Be₂⁷⁺ at a bond length of 6, lowest δg state: finding a lower bound with a short, complete proof

An electron moves around two fixed nuclei on the z axis: A, of charge 4, at z = −3, and B, of charge 4, at z = 3. Its distances are a from A and b from B. E is the lowest level with angular momentum 2 about the z axis. In atomic units, without the constant Coulomb energy between A and B,
  H = −∇²/2 + V, with V = −4/a − 4/b.
A large variational calculation gives a computed E, which guides the searches but is not used in the proofs. The task is to prove a lower bound without a basis set, and to find an upper bound.

The configurations are |a − b| ≤ 6 ≤ a + b. Let c = (a² + b² − 36)/(2ab), the cosine of the angle between the directions to A and B. The lowest state is unique and has no nodes beyond those that its symmetry forces, so it is χ times a function of a and b that is symmetric in a and b, where χ = (x + iy)². As ∇²χ = 0, ∇²(χf) = χΔf, where Δf = ∇²f + 2∇χ·∇f/χ. Then
  |∇a|² = 1, |∇b|² = 1, ∇a·∇b = c, Δa = 6/a, Δb = 6/b.

The local energy of φ = χ exp(−S) is
  W = Hφ/φ = V + ΔS/2 − |∇S|²/2.
For any state ψ of this form, integration by parts gives ⟨ψ|H − W|ψ⟩ = ∫|∇ψ − ψ∇φ/φ|²/2 ≥ 0, so E ≥ inf W (Barta's inequality). Here S must be finite inside the region. It may have cusps, but no kink across a surface, which would add a delta function to W. To be checked by hand, the proof must be short, so allow at most 30 terms in the numerator of W minus a constant, as one fraction in a and b. Limits are for ε → 0⁺. Proved bounds are rounded outwards, the window comes from the printed bounds, and its percentage is rounded up.

A beam search adds simple terms to S one at a time, within that limit, with constants sized from the variational calculation. At each step it keeps up to three forms of S, judged by their gap to the computed E and the length of the numerator, and in all it tries about 20. The steps below retrace the start of the winning form, and show in hindsight that all but the last fall short of the final bound. Each new term is compared with others that are picked afterwards, from those that do clearly worse, or from the best few of those that are too long for the search.

Start with S = α(a + b), for which
  W = (3α − 4)/a + (3α − 4)/b − α² − α²c.
A search over simple configurations finds one that bounds inf W from above.
  At a = 7, b = 1 (on the axis, on the side of B), W is W₁ = −2α² + 24α/7 − 32/7.
So inf W ≤ W₁ = −152/49 − 2(7α − 6)²/49. Whatever the coefficients, that is at most −3.1.

Some candidates for a term βf, with all the coefficients optimized (computed):
  f | terms in the numerator | best β | inf W
  ln(a + b) | 15 | no gain (meaning under about 1% of what is left to gain)
  (a − b)² | 11 | −0.061 | −1.63
  ln(20 + a² + b²) | 28 | no gain
  (a − b)⁶ | 42 | −0.000032 | −1.93
  (a − b)⁴ | 27 | −0.0013 | −1.79
  b/(2 + a) + a/(2 + b) | 52 | −1.7 | −1.87
The winning form has f = (a − b)², for which Δf = 28 − 12a/b − 12b/a − 4c, so that S = α(a + b) + β(a − b)².
The winning form has one more term, (a − b)⁴, which raises inf W to about −1.597 (computed). But no short proof is found beyond this step, so stop here.
This step's optimum has α ≈ 0.782 and β ≈ −0.0613. To leave room to round the coefficients, aim for E ≥ −1.64.

Round the coefficients to fractions one at a time, optimizing the rest again. Repeat with larger denominators, and keep the shortest proof found. With S = 4(a + b)/5 − 3(a − b)²/50,
  ∂S/∂a = 4/5 − 3(a − b)/25
  ∂S/∂b = 4/5 + 3(a − b)/25
  ΔS = 24/(5a) + 24/(5b) − 42/25 + 18a/(25b) + 18b/(25a) + 6c/25
Multiply W + 1.64 by D = 1250ab, which is positive, one part at a time:
  D(V + 1.64) = −5000a − 5000b + 2050ab
  DΔS/2 = −2700 + 3000a + 3000b + 525a² − 1050ab + 525b²
  D|∇S|²/2 = ab(20 − 3a + 3b)² + (20 + 3a − 3b)(20 − 3a + 3b)(−36 + a² + b²) + ab(20 + 3a − 3b)²
    = −14400 + 724a² + 152ab + 724b² − 9a⁴ + 36a³b − 54a²b² + 36ab³ − 9b⁴
  N = D(W + 1.64) = 11700 − 2000a − 2000b − 199a² + 848ab − 199b² + 9a⁴ − 36a³b + 54a²b² − 36ab³ + 9b⁴
Using the symmetry, put a = 3 + 3v + w/2 and b = 3 − 3v + w/2, with 0 ≤ v ≤ 1 and w ≥ 0. Then
  2N = 7500 − 1300w − 22428v² + 225w² + 23328v⁴
    Its terms come closest to cancelling near v² = 0.49, w = 2.9, so try simple squares, including some that are small there, and choose among them by linear programming:
    = 5232(1 − 2v²)² + 218(3 − w)² + 300(1 − 2v²)²(1 − v²) + 6 + 8w + 7w² + 1200v⁶
In the final forms, every term is a product of squares and of factors that are nonnegative in the allowed ranges, so W ≥ −1.64 everywhere, and E ≥ −1.64.

For an upper bound, try ψ = χP exp(−S), with S = α(a + b) and P a polynomial. With the parameters optimized (computed), a constant polynomial gives −1.4815.
For one more term in it, eight candidates are tried. The best, and a few of those that do clearly worse, would give:
  a⁴ + b⁴: −1.5474
  (a − b)⁴: −1.5563
  (a + b)²: −1.4816
Keep (a − b)⁴.
The other seven are tried for the next term, and are listed in the same way:
  ab: −1.5568
  (a − b)²: −1.5655
  a⁴ + b⁴: −1.5580
  (a + b)²: −1.5564
Keep (a − b)².

Take S = 7(a + b)/9 and P = 210 + (a − b)⁴ + 16(a − b)². By the variational principle E ≤ ⟨WP² + |∇P|²/2⟩/⟨P²⟩, where ⟨X⟩ is the mean of X with weight |χ|² exp(−2S). Here
  W = V + ΔS/2 − |∇S|²/2 = −5/(3a) − 5/(3b) − 49(1 + c)/81
  P² = 44100 + 6720a² − 13440ab + 6720b² + 676a⁴ − 2704a³b + 4056a²b² − 2704ab³ + 676b⁴ + 32a⁶ − 192a⁵b + 480a⁴b² − 640a³b³ + 480a²b⁴ − 192ab⁵ + 32b⁶ + a⁸ − 8a⁷b + 28a⁶b² − 56a⁵b³ + 70a⁴b⁴ − 56a³b⁵ + 28a²b⁶ − 8ab⁷ + b⁸
  |∇P|²/2 = 8(6 + a − b)(6 − a + b)(8 + a² − 2ab + b²)²(a − b)²/(ab)
Put a = 3(λ + μ) and b = 3(λ − μ). The volume element times |χ|² is proportional to (1 − μ²)²(λ² − 1)²(λ² − μ²), with μ from −1 to 1 and λ from 1 to ∞. Every integrand is then a polynomial times exp(−kλ), and the integrals Aₙ of λⁿ exp(−kλ) obey Aₙ = A₀ + nAₙ₋₁/k.
With the exact means, ⟨P²⟩ ≈ 148338 and ⟨WP² + |∇P|²/2⟩ ≈ −232185, which proves E ≤ −1.5652.

Together, −1.64 ≤ E ≤ −1.5652, a window of 0.0748. The continuum for this symmetry starts at 0, so the state is bound, and the window is at most 4.8% of its binding energy.